Electron capture from hydrogen (n = 1) into S¹⁵⁺ (n = 10)

An electron in ℝ³ has H = −½Δ − 16/r_A − 1/r_B in atomic units, with A and B fixed R apart. In ξ = (r_A+r_B)/R and η = (r_B−r_A)/R, the level 10mσ of SH¹⁶⁺ has axial angular momentum m = 0, no node in ξ and 9 nodes in η, and 11nσ has one more in η (the names are those of the united atom). How close do their energies E come for 15 ≤ R ≤ 22?

Bounds are rounded outwards (lower ones down, upper ones up). Percentages and the tables' bounds on the gap come from the printed numbers.

A's n = 10 parabolic state with n₁ = 0, n₂ = 9 has E ≈ −32/25 − 1/R − 135/(16R²) − 9675/(128R³), and B's n = 1 state with n₂ = 0 has E ≈ −1/2 − 16/R. To order 1/R these uncertified curves meet at 15/(39/50) = 19.2, and with all their terms at 18.4. Their combinations have 9 + 0 = 9 or 10 nodes in η.

With E = −2p²/R², 2r_Ar_B(H−E) is the sum of X = −∂(ξ²−1)∂ + p²(ξ²−1) − 17Rξ on ξ > 1 and Y = −∂(1−η²)∂ + p²(1−η²) − 15Rη on |η| < 1. Both levels use X's lowest eigenvalue α, with Y's tenth or eleventh β. Those never coincide, so 10mσ and 11nσ can't cross. As α + β grows with p and vanishes at a level, the level is above a trial energy exactly when α + β > 0 there. On Laguerre and Legendre series, X and Y are diagonal plus a sum of squares. Dropping the squares beyond a cut gives exact floors under α and β, and zeroing the coefficients beyond it gives ceilings.
At R = 18.2 and p = 15.15, 10mσ has α ≤ −290.2 and β ≤ 289.8, so α + β ≤ −0.4, and 11nσ has α ≥ −290.3 and β ≥ 290.5, so α + β ≥ 0.2. In Y, 229.5(1−η²) − 273.0η crests at η = −0.59 with the value 310.7, 21.0 above 10mσ's β ≈ 289.7, so the electron has to tunnel from B to A.

At 18.2, cuts at N Laguerre and L Legendre terms give:
N | L | 10mσ | 11nσ | apart by at least | time
2 | 20 | [−2.60, −1.38] | [−2.29, −1.24] | overlap | 20 ms
3 | 23 | [−1.73, −1.38] | [−1.43, −1.34] | overlap | 20 ms
3 | 26 | [−1.402, −1.390] | [−1.388, −1.379] | 0.002 | 20 ms
3 | 29 | [−1.3941, −1.3915] | [−1.3842, −1.3809] | 0.0073 | 30 ms
4 | 29 | [−1.3918, −1.3916] | [−1.3812, −1.3810] | 0.0104 | 20 ms
4 | 32 | [−1.3917, −1.3916] | [−1.3812, −1.3810] | 0.0104 | 30 ms

From 15 to 22 the two trade places. The last column has each one's probability (uncertified) of being on B's side of the crest in Y's potential.
R | 10mσ | 11nσ | gap ≤ | on B
15 | [−1.59, −1.58] | [−1.44, −1.43] | 0.16 | 0.92, 0.09
17.5 | [−1.424, −1.423] | [−1.395, −1.394] | 0.030 | 0.90, 0.09
18 | [−1.399, −1.398] | [−1.387, −1.386] | 0.013 | 0.68, 0.31
18.2 | [−1.39164, −1.39163] | [−1.38107, −1.38106] | 0.0106 | 0.37, 0.62
18.4 | [−1.387, −1.386] | [−1.374, −1.373] | 0.014 | 0.13, 0.87
19 | [−1.379, −1.378] | [−1.347, −1.346] | 0.033 | 0.01, 0.98
22 | [−1.36, −1.35] | [−1.23, −1.22] | 0.14 | <0.01, >0.99

A table says nothing between its rows, but the product RE falls as R grows, by the virial theorem. So on a stretch [x, y] the gap is at least (y × 11nσ's floor at y − x × 10mσ's ceiling at x)/y. For instance,
on [20.3, 22], (20.3×1.36 − 22×1.23)/22 ≥ 0.0249;
on [19.38, 20.3], (19.38×1.375 − 20.3×1.292)/20.3 ≥ 0.0206;
on [18.88, 19.38], (18.88×1.38 − 19.38×1.331)/19.38 ≥ 0.0133;
on [18.235, 18.32], (18.235×1.3906 − 18.32×1.3768)/18.32 ≥ 0.00734;
on [18.158, 18.235], (18.158×1.3929 − 18.235×1.38)/18.235 ≥ 0.00701;
on [18.075, 18.158], (18.075×1.3958 − 18.158×1.3824)/18.158 ≥ 0.00701;
on [15.4, 16.82], (15.4×1.552 − 16.82×1.405)/16.82 ≥ 0.0159;
on [15, 15.4], (15×1.58 − 15.4×1.43)/15.4 ≥ 0.108.
15 stretches prove a gap of at least 0.00600, 27 stretches (0.8 s) prove 0.00950, and 64 stretches (2.0 s) prove 0.0104. So the least gap is in [0.0104, 0.0106], which fixes it to 1.9%; its top end is 2.1% of hydrogen's n = 1 binding energy.

The slopes of the two series differ by 15/R² − 16.9/R³ − 227/R⁴ = 0.0404 at R = 18.2. With that, Landau–Zener theory (no bound) gives even odds of capture in one passage at the radial speed π(0.0106)²/(2 ln 2 × 0.0404) = 0.0063.